Exactly solvable pieces for the spin-1/2 Heisenberg model on the J₁–J₂ pyrochlore lattice, J = (1, 1/2)

Spins 1/2 sit on the infinite J₁–J₂ pyrochlore lattice. Its 3D cell has four sites (A1 to A4), and A2(0,0,1) is A2 shifted by (0,0,1) cells. Each cell's 36 bonds form two symmetry classes:
class 1, J₁ = 1: A1–A2, A1–A2(0,0,1), A1–A3, A1–A3(1,0,0), A1–A4, A1–A4(0,1,0), A2–A3(1,0,0), A2–A3(0,0,−1), A2–A4(0,1,0), A2–A4(0,0,−1), A3–A4, A3–A4(−1,1,0) (first neighbours, making a connected net)
class 2, J₂ = 1/2: A1–A2(−1,0,0), A1–A2(0,−1,0), A1–A2(1,0,1), A1–A2(0,1,1), A1–A3(0,1,0), A1–A3(0,0,−1), A1–A3(1,−1,0), A1–A3(1,0,1), A1–A4(1,0,0), A1–A4(0,0,−1), A1–A4(−1,1,0), A1–A4(0,1,1), A2–A3, A2–A3(0,1,0), A2–A3(1,0,−1), A2–A3(1,−1,−1), A2–A4, A2–A4(1,0,0), A2–A4(0,1,−1), A2–A4(−1,1,−1), A3–A4(−1,0,0), A3–A4(0,1,0), A3–A4(−1,0,−1), A3–A4(0,1,1) (second neighbours, making a connected net)
H = Σ J Sᵢ·Sⱼ counts each bond once, with ħ = 1. Bound the ground-state energy per site, e.

Decimal bounds are rounded outwards (lower ones down, upper ones up). Gaps and percentages come from the printed numbers.

Let cₖ be the mean of ⟨S·S⟩ over class k. The classes have 3 and 6 bonds per site, so e = 3c₁ + 3c₂. An operator inequality on a small piece, averaged over its symmetry copies, constrains c₁ and c₂ in any state. Minimizing e under such constraints gives a lower bound. A piece's sites are numbered as listed, and a sum of spins shares its letter with its quantum number.

Single bonds allow −3/4 ≤ c₁, c₂ ≤ 1/4, so e ≥ −9/2, with the optimum c = (−3/4, −3/4).

Stars.
(a) On the six-arm star {A1, A2, A3, A4, A2(0,0,1), A3(1,0,0), A4(0,1,0)}, K = S₂+…+S₇ and T = S₁+K give S₁·K = (1/2)T(T+1) − (1/2)K(K+1) − 3/8, with minimum −2 at (K, T) = (3, 5/2) (next −3/2 at (2, 3/2), then −1 at (1, 1/2)). Its six bonds of class 1 give 6c₁ ≥ −2, which the last optimum's −9/2 violates.
(b) On the 18-arm star {A1, A2, A3, A4, A2(−1,0,0), A2(0,−1,0), A2(0,0,1), A3(1,0,0), A3(0,1,0), A3(0,0,−1), A4(1,0,0), A4(0,1,0), A4(0,0,−1), A2(1,0,1), A2(0,1,1), A3(1,−1,0), A3(1,0,1), A4(−1,1,0), A4(0,1,1)}, K = S₂+…+S₁₉ and T = S₁+K give S₁·K = (1/2)T(T+1) − (1/2)K(K+1) − 3/8, with minimum −5 at (K, T) = (9, 17/2) (next −9/2 at (8, 15/2), then −4 at (7, 13/2)). Its six class-1 and twelve class-2 bonds give 6c₁ + 12c₂ ≥ −5, which the last optimum's −27/2 violates.
By (a) and (b), e = (1/4)(6c₁) + (1/4)(6c₁ + 12c₂) ≥ −1/2 − 5/4 = −7/4, now at c = (−1/3, −1/4).

Simplices.
(c) On the triangle {A1, A4, A2(−1,0,0)}, T = S₁+S₂+S₃ gives S₁·S₂ + S₁·S₃ + S₂·S₃ = (1/2)T(T+1) − 9/8, with minimum −3/4 at T = 1/2 (next 3/4 at 3/2). Its bonds 1–2 (class 1) and 1–3, 2–3 (class 2) give c₁ + 2c₂ ≥ −3/4, which the last optimum's −5/6 violates.
(d) The triangle {A1, A2, A4(0,1,0)} has the levels of (c). Its three bonds of class 1 give 3c₁ ≥ −3/4, which the last optimum's −1 violates.
By (c) and (d), e = (3/2)(c₁ + 2c₂) + (1/2)(3c₁) ≥ −9/8 − 3/8 = −3/2, now at c = (−1/4, −1/4).

Complete multipartite pieces.
(e) On the complete multipartite graph of 1 + 2 + 2 + 2 sites {A1, A2, A2(0,0,1), A3, A3(1,0,0), A4, A4(0,1,0)}, K = S₂+S₃, L = S₄+S₅, M = S₆+S₇ and T = S₁+K+L+M give S₁·K + S₁·L + S₁·M + K·L + K·M + L·M = (1/2)T(T+1) − (1/2)M(M+1) − (1/2)L(L+1) − (1/2)K(K+1) − 3/8, with minimum −3 at (K, L, M, T) = (1, 1, 1, 1/2) (next −2 at (0, 1, 1, 1/2)), up to swapping like groups of sites. Its twelve class-1 and six class-2 bonds give 12c₁ + 6c₂ ≥ −3, which the last optimum's −9/2 violates.
The new optimum also rests on a piece of an earlier kind.
(f) The triangle {A1, A2(−1,0,0), A3(0,0,−1)} has the levels of (c). Its three bonds of class 2 give 3c₂ ≥ −3/4, which the last optimum's −3/4 just meets.
By (f) and (e), e = (1/2)(3c₂) + (1/4)(12c₁ + 6c₂) ≥ −3/8 − 3/4 = −9/8, now at c = (−1/8, −1/4).

Pieces with weighted inner bonds.
(g) On the 8-site piece {A1, A2, A3(1,0,0), A4, A4(0,0,−1), A4(0,1,0), A3, A3(0,0,−1)}, K = S₁+S₂, L = S₄+S₅, M = S₃+L, N = S₇+S₈, P = S₆+N, Q = M+P and T = K+Q give 3K·Q + 2S₆·N + 2S₃·L + 6S₁·S₂ = (3/2)T(T+1) − (3/2)Q(Q+1) + P(P+1) − N(N+1) + M(M+1) − L(L+1) + (3/2)K(K+1) − 6, with minimum −17/2 at (K, L, M, N, P, Q, T) = (0, 1, 1/2, 1, 1/2, 0, 0), (0, 1, 1/2, 1, 1/2, 1, 1), (1, 1, 1/2, 1, 1/2, 1, 0), (1, 1, 1/2, 1, 3/2, 2, 1) and (1, 1, 3/2, 1, 3/2, 3, 2) (next −13/2), up to swapping like groups of sites. Its nine class-1 and eight class-2 bonds, counted with their weights, give 30c₁ + 20c₂ ≥ −17/2, which the last optimum's −35/4 violates.
By (f) and (g), e = (1/3)(3c₂) + (1/10)(30c₁ + 20c₂) ≥ −1/4 − 17/20 = −11/10, now at c = (−7/60, −1/4).

Trial states give upper bounds.
Put A3 and A4 down and A1 and A2 up in every cell. Then 8 of 12 and 16 of 24 bonds are antiparallel, so c = (−1/12, −1/12) and e ≤ −1/2 = −0.5.
On each antiparallel bond, with i up and j down, now apply exp(−2iθ SˣᵢSʸⱼ), and write s = sin θ, u = cos θ. These gates commute, and a partner of spin S shortens a site's mean spin by u^(2S). Summing 2S over a site's partners gives m = 12. With g = uᵐ⁻¹, a gated bond's ⟨S·S⟩ is multiplied by gᵢgⱼ + s(gᵢ + gⱼ), and any other's by u^(2S) for each partner that its ends don't share:
  c₁ = (1/12)u⁸ − (1/6)u²² − (1/3)su¹¹
  c₂ = (1/12)u¹⁶ − (1/6)u²² − (1/3)su¹¹
At s = 0.12, c ≈ (−0.1004, −0.1048) and e ≤ −0.6156.

Each row keeps the pieces above it, except in the last column. Gaps run from the exact fractions above to the −0.6156 of the gated state, relative to its magnitude.
pieces added | inequalities kept for these pieces (the strongest for each left side) | e ≥ | gap | e ≥ from these and single bonds
single bonds | 4 | −4.5000 | 631% | −4.5000
stars | 4 | −1.7500 | 184% | −1.7500
simplices | 4 | −1.5000 | 144% | −1.5000
complete multipartite pieces | 15 | −1.1250 | 83% | −1.2693
pieces with weighted inner bonds | 175 | −1.1000 | 79% | −1.1033
The last column also rests on:
  3c₁ + 5c₂ ≥ −2, from equal weights on the square pyramid {A4, A1, A1(1,−1,0), A2(0,−1,0), A3(1,0,0)}
  5c₁ + 4c₂ ≥ −7/4, from equal weights on the triangular bipyramid {A1, A2, A4(0,1,0), A3, A3(0,1,0)}
  4c₁ + 13c₂ ≥ −15/4, from weights 5 (1–2) and 2 (1–3, 1–4, 1–5, 2–3, 2–4, 2–5) on the 5-site piece {A1, A2(−1,0,0), A4, A3(0,0,−1), A4(−1,1,0)}
  for complete multipartite pieces, e = (3/13)(3c₁ + 5c₂) + (6/13)(5c₁ + 4c₂) ≥ −6/13 − 21/26 = −33/26
  for pieces with weighted inner bonds, e = (3/31)(4c₁ + 13c₂) + (27/310)(30c₁ + 20c₂) ≥ −45/124 − 459/620 = −171/155
Of the inequalities kept in all rows together, 188 aren't printed above, as no bound in the table needs them.

So −1.1000 ≤ e ≤ −0.6156. The gated state leaves slack 0.4356 in (f) and 3.3920 in (g). Multiplied by 1/3 and 1/10, that is 30% and 70% of the gap of 0.4844. With e ≤ −0.6156, single bonds and the lettered inequalities force −0.250 ≤ c₁ ≤ 0.045; −0.250 ≤ c₂ ≤ 0.045.